A bulk donor with Rashba coupling, in a Zeeman field

In effective atomic units, H = ½p² + (σ_xp_y − σ_yp_x) − 0.2σ_z − 1/r, with Pauli matrices σ. Enclose E, the lowest level with J_z = L_z + σ_z/2 = 3/2 and even parity in z, in the 3D continuum.

Bounds, including intermediate ones, are rounded outwards (lower ones down, upper ones up). Gaps and percentages come from the printed numbers.

Without the attraction, H₀ has the lowest band ½p² − √(p_y² + p_x² + 0.2²). At its minimum the spin makes an angle with the field whose cosine is 0.2, and the energy is E₀ = −1²/2 − 0.2²/2 = −0.52.

Absorbing the coupling into a matrix gauge field costs at most (1 + 1)/2, so the diamagnetic inequality gives E ≥ −0.5 − 1 − 0.2 = −1.7. Giving 0.165p² to the attraction puts its lowest level in this sector, n = 2, at −0.125/0.33. Then the band of H₀ − 0.165p² starts at −1²/1.34 − 0.67·0.2²/2 ≥ −0.7597. Together, E ≥ −1.1385. From above, the trial function r e^(−λr) with nℓ, m, spin = 2p, 1, ↑ has ⟨H⟩ = 0.5λ² − 0.5λ − 0.2, and λ = 0.5 gives E ≤ −0.325.

To prove E ≥ ε, show that H − ε has no negative eigenvalue. For a share t of the kinetic energy, write H − ε = [t(p² + λ²)/2 − 1/r] + W. The bracket is diagonal in the Sturmians, which are Coulomb functions with the common exponent λ and ⟨1/r⟩ = 1. Its entries are tλn − 1, with n = radial nodes + ℓ + 1, so only the first few are negative. If W ≥ 0, then W ≥ WP(PWP)⁻¹PW for any projector P (Aronszajn), and with P on a few Sturmians that leaves a finite matrix. For one function φ, with w = ⟨s, Wφ⟩ on each Sturmian s, the determinant changes sign, so that one negative eigenvalue is lifted, if ⟨φ, Wφ⟩ + Σw²/(tλn − 1) < 0. Sturmians left out of a table have w = 0.

Take t = 0.28, λ = 1.5 and ε = −1.03. Then the band of H₀ − 0.14p² starts at −1²/1.44 − 0.72·0.2²/2 ≥ −0.70885. That is at least ε + tλ²/2 = −0.715, so W ≥ 0. For the single Sturmian φ with nℓ, m, spin = 2p, 1, ↑,
  Wφ = [2.16/r − 0.095 + (σ_xp_y − σ_yp_x) − 0.2σ_z]φ.
The table has each operator's element between s and φ at λ = 1. By scaling, w is their sum with the weights −0.095/1.5 ≈ −0.063333, 1 and −0.2/1.5 ≈ −0.13333, plus 2.16 for s = φ.
s (nℓ, m, spin) | overlap | σ_xp_y − σ_yp_x | σ_z | w | tλn − 1 | w²/(tλn − 1)
2p, 1, ↑ | 2 | 0 | 2 | 1.767 | −0.16 | −19.51
3p, 1, ↑ | −1 | 0 | −1 | 0.1967 | 0.26 | 0.1488
3d, 2, ↓ | 0 | −2 | 0 | −2.000 | 0.26 | 15.38
The last column and ⟨φ, Wφ⟩ = 1.767 add up to −2.2 < 0. That lifts the bracket's only negative entry, so E ≥ −1.03.

A mixture φ = Σ c·s does better, at t = 0.29, λ = 1.2 and ε = −0.961. Then the band of H₀ − 0.145p² starts at −1²/1.42 − 0.71·0.2²/2 ≥ −0.71843. That covers ε + tλ²/2 = −0.7522. With ⟨X⟩ for ⟨s, Xφ⟩ at λ = 1.2,
  w = ⟨s, Wφ⟩ = 0.852·n·c + 0.241⟨1⟩ + ⟨σ_xp_y − σ_yp_x⟩ − 0.2⟨σ_z⟩.
s (nℓ, m, spin) | c | ⟨1⟩ | ⟨σ_xp_y − σ_yp_x⟩ | ⟨σ_z⟩ | w | tλn − 1 | w²/(tλn − 1)
2p, 1, ↑ | 15 | 25.000 | −16.000 | 25.000 | 10.585 | −0.304 | −368.56
3p, 1, ↑ | 0 | −12.500 | 0 | −12.500 | −0.51250 | 0.044 | 5.9695
3d, 2, ↓ | 8 | 20.000 | −30.000 | −20.000 | −0.73200 | 0.044 | 12.178
4p, 1, ↑ | 0 | 0 | 5.0596 | 0 | 5.0596 | 0.392 | 65.305
4d, 2, ↓ | 0 | −8.1650 | 0 | 8.1650 | −3.6008 | 0.392 | 33.076
4f, 1, ↑ | 0 | 0 | −6.1968 | 0 | −6.1968 | 0.392 | 97.960
Here Σ cw = 152.9 and the last column sums to −154.1. Their total is negative, so E ≥ −0.961.

Now P takes all Sturmians with n ≤ N. The upper bound is Rayleigh–Ritz's in the same shells, with its own λ, and both are checked in interval arithmetic.
N | functions | λ | t | lower | upper | gap/binding | seconds, given λ
2 | 1 | 1.4 | 0.3 | −1.03 | −0.32 | 1.9 | 0.009
3 | 3 | 1.3 | 0.275 | −0.938 | −0.807 | 0.36 | 0.01
4 | 6 | 1.4 | 0.24 | −0.909 | −0.851 | 0.16 | 0.009
6 | 15 | 1.4 | 0.228 | −0.8867 | −0.8813 | 0.015 | 0.01
8 | 28 | 1.4 | 0.226 | −0.88459 | −0.88416 | 0.0012 | 0.01
11 | 55 | 1.4 | 0.226 | −0.8844170 | −0.8844099 | 1.9e-5 | 0.02
15 | 105 | 1.4 | 0.22 | −0.884414264 | −0.884414232 | 8.8e-8 | 0.02
The binding energy obeys 0.364414232 ≤ E₀ − E ≤ 0.364414264, and relative gaps use its lower end. The earlier lower bounds fall short of the best upper one by 224% (diamagnetic inequality), 70% (shared kinetic energy), 40% (one-function projection) and 21% (mixture).

Perturbation theory from −1/8 adds −0.2 at first order, and −2 (ℓ = 2) at second order. Its total, −2.33, is below the best lower bound by 397% of the binding energy.

Keeping only the lowest angular momenta, at N = 11 and the same λ, with t searched afresh:
max ℓ | its weight in ψ at N = 15 (uncertified) | lower | upper
1 | 0.5473 | −1.03 | −0.32
2 | 0.3521 | −0.932 | −0.835
3 | 0.0682 | −0.903 | −0.863
4 | 0.0242 | −0.8890 | −0.8801
5 | 0.0060 | −0.8860 | −0.8828

The best Ritz function's moments (uncertified), with the first trial's in brackets, are ⟨1/r⟩ ≈ 0.515 (0.250), ⟨r⟩ ≈ 2.33 (5.00), ⟨σ_xp_y − σ_yp_x⟩ ≈ −1.16 (0) and ⟨σ_z⟩ ≈ 0.244 (1.00).

Other levels, bounded the same way:
sector | level | lower | upper | level − E ≥ | ≤
J_z = 1/2, even in z | 1 | −1.29025 | −1.29022 | −0.40584 | −0.40580
J_z = −1/2, even in z | 1 | −1.18965 | −1.18959 | −0.30524 | −0.30517
J_z = −3/2, even in z | 1 | −0.85727 | −0.85726 | 0.02714 | 0.02716

Varying the Zeeman field:
Zeeman field | E₀ | binding at least | at most
0 | −0.5 | 0.35306 | 0.35307
0.1 | −0.505 | 0.35935 | 0.35936
0.2 | −0.52 | 0.36441 | 0.36442
0.4 | −0.58 | 0.36987 | 0.36988
0.8 | −0.82 | 0.34989 | 0.34990
So the binding energy isn't monotonic in it.